Forces and potentials from energy bounds for ¹A₁, ³B₂ and ¹B₂ in Li₂H₂⁶⁺ (cis chain, R = 1.25 bohr)

Two electrons move in the continuum around fixed nuclei: Li(1), H(1), H(2) and Li(2) form a chain with bonds R, bond angles of 120° and a dihedral angle of 0°, where R = 1.25. In atomic units Ĥ = h₁ + h₂ + 1/r₁₂, with h = −∇²/2 − 3/r_Li(1) − 1/r_H(1) − 1/r_H(2) − 3/r_Li(2). Energies omit the nuclear repulsion, 1/1.25 + 2·3/1.25 + 2·3/2.165 + 9/2.5 ≈ 11.971. The point group is C2v, with Li(1) at (0, −1.25, 0.27), H(1) at (0, −0.63, −0.81), H(2) at (0, 0.63, −0.81) and Li(2) at (0, 1.25, 0.27). In each of the sectors ¹A₁ (totally symmetric), ³B₂ (transforming like y) and ¹B₂, the levels are E₀ ≤ E₁ ≤ …, with each multiplet counted once. What does an enclosure of E₀ prove about the exact state?

Bounds are rounded outwards (lower ones and ρ down, upper ones up), and the factor 2λ + 2c − s is rounded up. Relative widths come from the printed numbers.

Certified lower bounds on the levels of h include −7.050 (1a₁), −6.969 (1b₂), −4.696 (2a₁) and −3.720 (3a₁). Their sums bound the levels of Ĥ, as the repulsion is positive. Bazley's projection, 1/r₁₂ ≥ (Q r₁₂ Q)⁻¹ with Q spanned by the pairs of 28 orbitals, restores part of it:

sector | some low configurations without repulsion | Bazley's E₀ ≥ | Bazley's E₁ ≥
¹A₁ | (1a₁)² −14.100, (1b₂)² −13.938, 1a₁ 2a₁ −11.746 | −13.607 | −12.502
³B₂ | 1a₁ 1b₂ −14.019, 1b₂ 2a₁ −11.665, 1b₂ 3a₁ −10.689 | −13.600 | −11.064
¹B₂ | 1a₁ 1b₂ −14.019, 1b₂ 2a₁ −11.665, 1b₂ 3a₁ −10.689 | −12.511 | −10.987

A normalized ψ of K correlated Gaussians has λ = ⟨Ĥ⟩ and r = (Ĥ − λ)ψ. Even with half its kinetic energy, h is certified to stay above −14. So with T the electrons' kinetic energy and any s > 0, Ĥ + c ≥ (T + s)/2 for c = 28 + s/2. Given ρ ≤ E₁ and μ ≥ ⟨r|(Ĥ + c)⁻¹|r⟩, the weighted Temple inequality bounds λ − E₀ by ε = μ(ρ + c)/(ρ − λ). Where Bazley's bound on E₀ is closer, ε is the distance to that. The part χ of ψ orthogonal to the exact state lies above ρ and has ⟨χ|Ĥ − E₀|χ⟩ ≤ ε, so ‖χ‖² ≤ b = ε/(ρ − λ) and ⟨χ|T|χ⟩ ≤ τ = 2ε + (2λ + 2c − s)b. By hydrogen's inequality ⟨χ|1/r|χ⟩ ≤ ‖χ‖‖∇χ‖, its 1/r₁₂ is at most √(bτ), and its Σ1/r over both electrons twice that. For an operator A ≥ 0, √⟨A⟩ obeys the triangle inequality, so the exact mean lies between the two values (√⟨ψ|A|ψ⟩ ± √⟨χ|A|χ⟩)², once the larger is divided by 1 − b. Each step is rounded outwards, with μ covering the rounding of λ, and each ± has one more unit in its last digit for the rounding of the root before it.

¹A₁ has ρ = −12.502, s = 5 and c = 30.5. Some smaller bases give:

K | λ | μ | ε | b | τ | √(T in ψ) ± √τ | exact T
32 | −13.6000 | 0.000857 | 0.0070 | 0.00638 | 0.198 | 2.959 ± 0.446 | [6.3, 11.7]
64 | −13.60035 | 9.65×10⁻⁵ | 0.00159 | 0.00145 | 0.0450 | 2.959 ± 0.214 | [7.5, 10.1]
128 | −13.600390 | 1.04×10⁻⁵ | 0.000171 | 0.000156 | 0.00484 | 2.9587 ± 0.0697 | [8.34, 9.18]

At K = 256 (57 s), λ = −13.6003941 and μ = 1.55×10⁻⁶. Rounding up, ε = 0.0000254, b = 0.0000254/1.0983941 = 2.32×10⁻⁵, τ = 2·0.0000254 + 28.80·2.32×10⁻⁵ = 0.000719 and √(bτ) = 0.000130.

A | mean in ψ | its root ± √(bound in χ) | exact mean | relative width
T | 8.75406 | 2.9587 ± 0.0270 | [8.59, 8.92] | 3.8%
1/r₁₂ | 0.42307 | 0.6504 ± 0.0116 | [0.408, 0.439] | 7.3%
Σ1/r_Li(1) | 3.35228 | 1.8309 ± 0.0163 | [3.29, 3.42] | 3.9%
Σ1/r_H(1) | 1.33191 | 1.1541 ± 0.0163 | [1.294, 1.370] | 5.7%

³B₂ has ρ = −11.064, s = 5 and c = 30.5. Some smaller bases give:

K | λ | μ | ε | b | τ | √(T in ψ) ± √τ | exact T
16 | −13.5930 | 0.00300 | 0.0070 | 0.00277 | 0.0939 | 2.971 ± 0.308 | [7.0, 10.8]
32 | −13.59425 | 0.000507 | 0.00390 | 0.00155 | 0.0525 | 2.970 ± 0.231 | [7.5, 10.3]
64 | −13.594442 | 5.33×10⁻⁵ | 0.000410 | 0.000163 | 0.00552 | 2.9704 ± 0.0744 | [8.38, 9.28]

At K = 128 (16 s), λ = −13.5944605 and μ = 5.97×10⁻⁶. Rounding up, ε = 0.0000459, b = 0.0000459/2.5304605 = 1.82×10⁻⁵, τ = 2·0.0000459 + 28.82·1.82×10⁻⁵ = 0.000617 and √(bτ) = 0.000106.

A | mean in ψ | its root ± √(bound in χ) | exact mean | relative width
T | 8.82316 | 2.9704 ± 0.0250 | [8.67, 8.98] | 3.5%
1/r₁₂ | 0.41735 | 0.6460 ± 0.0104 | [0.403, 0.431] | 6.7%
Σ1/r_Li(1) | 3.36300 | 1.8338 ± 0.0147 | [3.30, 3.42] | 3.6%
Σ1/r_H(1) | 1.32847 | 1.1526 ± 0.0147 | [1.294, 1.363] | 5.2%

¹B₂ has ρ = −10.987, s = 5 and c = 30.5. Some smaller bases give:

K | λ | μ | ε | b | τ | √(T in ψ) ± √τ | exact T
32 | −12.3546 | 0.00221 | 0.0316 | 0.0232 | 0.790 | 2.645 ± 0.890 | [3.0, 12.8]
64 | −12.35544 | 0.000347 | 0.00495 | 0.00362 | 0.124 | 2.645 ± 0.354 | [5.2, 9.1]
128 | −12.355571 | 3.33×10⁻⁵ | 0.000475 | 0.000348 | 0.0119 | 2.645 ± 0.111 | [6.4, 7.6]

At K = 256 (46 s), λ = −12.3555821 and μ = 4.88×10⁻⁶. Rounding up, ε = 0.0000696, b = 0.0000696/1.3685821 = 5.09×10⁻⁵, τ = 2·0.0000696 + 31.29·5.09×10⁻⁵ = 0.00174 and √(bτ) = 0.000298.

A | mean in ψ | its root ± √(bound in χ) | exact mean | relative width
T | 6.99528 | 2.6449 ± 0.0419 | [6.77, 7.22] | 6.4%
1/r₁₂ | 1.48202 | 1.2174 ± 0.0174 | [1.440, 1.525] | 5.7%
Σ1/r_Li(1) | 3.00574 | 1.7337 ± 0.0246 | [2.92, 3.10] | 6.0%
Σ1/r_H(1) | 1.39921 | 1.1829 ± 0.0246 | [1.34, 1.46] | 8.6%

The total energy E is E₀ ∈ [λ − ε, λ] plus the centres' own [11.9712, 11.9713]. The virial theorem gives the force on a uniform stretch, −R dE/dR = E + ⟨T⟩:

state | E | E + ⟨T⟩ | dE/dR | the frame tends to
¹A₁ | [−1.6293, −1.6290] | [6.9607, 7.2910] | [−5.84, −5.56] | expand
³B₂ | [−1.6234, −1.6231] | [7.0466, 7.3569] | [−5.89, −5.63] | expand
¹B₂ | [−0.3845, −0.3842] | [6.3855, 6.8358] | [−5.47, −5.10] | expand

The exact means are ordered (with overlapping ones in braces) as follows.
T: ¹B₂ < {¹A₁, ³B₂}
1/r₁₂: {³B₂, ¹A₁} < ¹B₂
Σ1/r_Li(1): ¹B₂ < {¹A₁, ³B₂}
Σ1/r_H(1): {¹A₁, ³B₂, ¹B₂}